Casimir bounds for spins 5/2 on a ring of 12 with third-neighbour bonds

All 12 sites have spin s = 5/2. H = Σ J Sᵢ·Sⱼ over 24 bonds:
J = 1 on the path 1–2–…–12, 1–4, 1–10, 1–12, 2–5, 2–11, 3–6, 3–12, 4–7, 5–8, 6–9, 7–10, 8–11, 9–12
Bound E₀, the lowest of its 2.2×10⁹ energies, by splitting H into solvable pieces.

Bounds, including those in the coupled state's steps, are rounded outwards (lower ones down, upper ones up). Gaps, the slack and its shares come from the printed numbers.

If H is a sum of pieces, E₀ is at least the sum of their lowest eigenvalues. S(A) sums the spins on the sites A, so S(A)² = Σ s(s+1) + 2Σ Sᵢ·Sⱼ. Two such spins of sizes a and b, coupled to c (written a ⊗ b → c), have S(A)·S(B) = [c(c+1) − a(a+1) − b(b+1)]/2. Images are under the 24 symmetries generated by (1 2)(3 12)(4 11)(5 10)(6 9)(7 8) and (1 12 11 10 9 8 7 6 5 4 3 2).

Minimizing each bond, E₀ ≥ −24×(5/2)×(5/2 + 1) = −210. That would need S₁·S(2,4,10,12) = −4×8.75 = −35, below its minimum −27.5.

A star is a site with some of its neighbours. A linear program shares the couplings among stars:
  0.5 S₁·S(2,4,10,12) ≥ −0.5×(5/2)×(10 + 1) = −13.75 [12 images]
Pairs in several pieces get their full J: 2×0.5 = 1 on 1–2, 1–4 (and pairs equivalent by symmetry). So E₀ ≥ −12×13.75 = −165. Bicliques such as S(1,3)·S(2,4,12) gain nothing.

Any state's mean energy bounds E₀ from above. A collinear state with 2, 4, 6, 8, 10, 12 down satisfies every bond and gives −24×6.25 = −150. In a coupled state Sᵢ acts as gᵢS(A) (projection theorem), with g = 1 at first. Joining A to B adds the energy K times the product S(A)·S(B), where K = Σ J gᵢgⱼ over the bonds between them:
  Align S(1,3,9,11) to 10: g = 1/4.
  Align S(4,6,8,10) to 10: g = 1/4.
  S(1,3,9,11) with S₁₂, 10 ⊗ 5/2 → 15/2: product (63.75 − 110 − 8.75)/2 = −27.5, K = 4×1×(1/4) = 1, energy −27.5; g scales by (110 − 27.5)/63.75 = 22/17 and −5/17.
  S(1,3,9,11,12) with S₅, 15/2 ⊗ 5/2 → 10: product (110 − 63.75 − 8.75)/2 = 18.75, K = 0, energy 0; g scales by (63.75 + 18.75)/110 = 3/4 and 1/4.
  S(1,3,5,9,11,12) with S₂, 10 ⊗ 5/2 → 15/2: product (63.75 − 110 − 8.75)/2 = −27.5, K = 3×1×(33/136) + 1×(1/4) = 133/136, energy −7315/272; g scales by (110 − 27.5)/63.75 = 22/17 and −5/17.
  S(1,2,3,5,9,11,12) with S₇, 15/2 ⊗ 5/2 → 10: product (110 − 63.75 − 8.75)/2 = 18.75, K = 0, energy 0; g scales by (63.75 + 18.75)/110 = 3/4 and 1/4.
  S(1,2,3,5,7,9,11,12) with S(4,6,8,10), 10 ⊗ 10 → 0: product (0 − 110 − 110)/2 = −110, K = 9×1×(1089/4624)×(1/4) + 3×1×(33/136)×(1/4) + 4×1×(1/4)×(1/4) > 0.961883, energy < −105.807.
So E₀ ≤ −27.5 − 7315/272 − 105.807 < −160.20, with S = 0.

method | certified E₀ | relative gap to −162.700
24 bonds | ≥ −210.00 | 29%
+ 132 stars | ≥ −165.00 | 1.4%
+ 39 bicliques | ≥ −165.00 | 1.4%
+ mixtures of S(A)², S(B)², S(A)·S(B) on pairs, ≤ 6 connected sites, stars or bicliques (<0.1 s) | ≥ −165.00 | 1.4%
SDP, ⟨O†O⟩ ≥ 0 for O linear in the spins (6 moments, <0.1 s) | ≥ −210.01 | 29%
SDP, O quadratic (126 moments, 0.2 s) | ≥ −162.801 | 0.062%
collinear | ≤ −150.00 | 7.8%
coupled | ≤ −160.20 | 1.5%
matrix-product state (80 multiplets kept, S = 0, 3 s) | ≤ −162.700 | 0

Uncertified ⟨Sᵢ·Sⱼ⟩, averaged over images, in the matrix-product state (coupled state in brackets): −6.79 (−6.67) on 1–2, −6.77 (−6.68) on 1–4. The last split's slack, −162.7 + 165 = 2.3, divides among its pieces by how far their means in that state (from unrounded correlations) exceed their minima:
piece | mean | minimum | share with images
0.5 S₁·S(2,4,10,12) | −13.5584 | −13.75 | 100%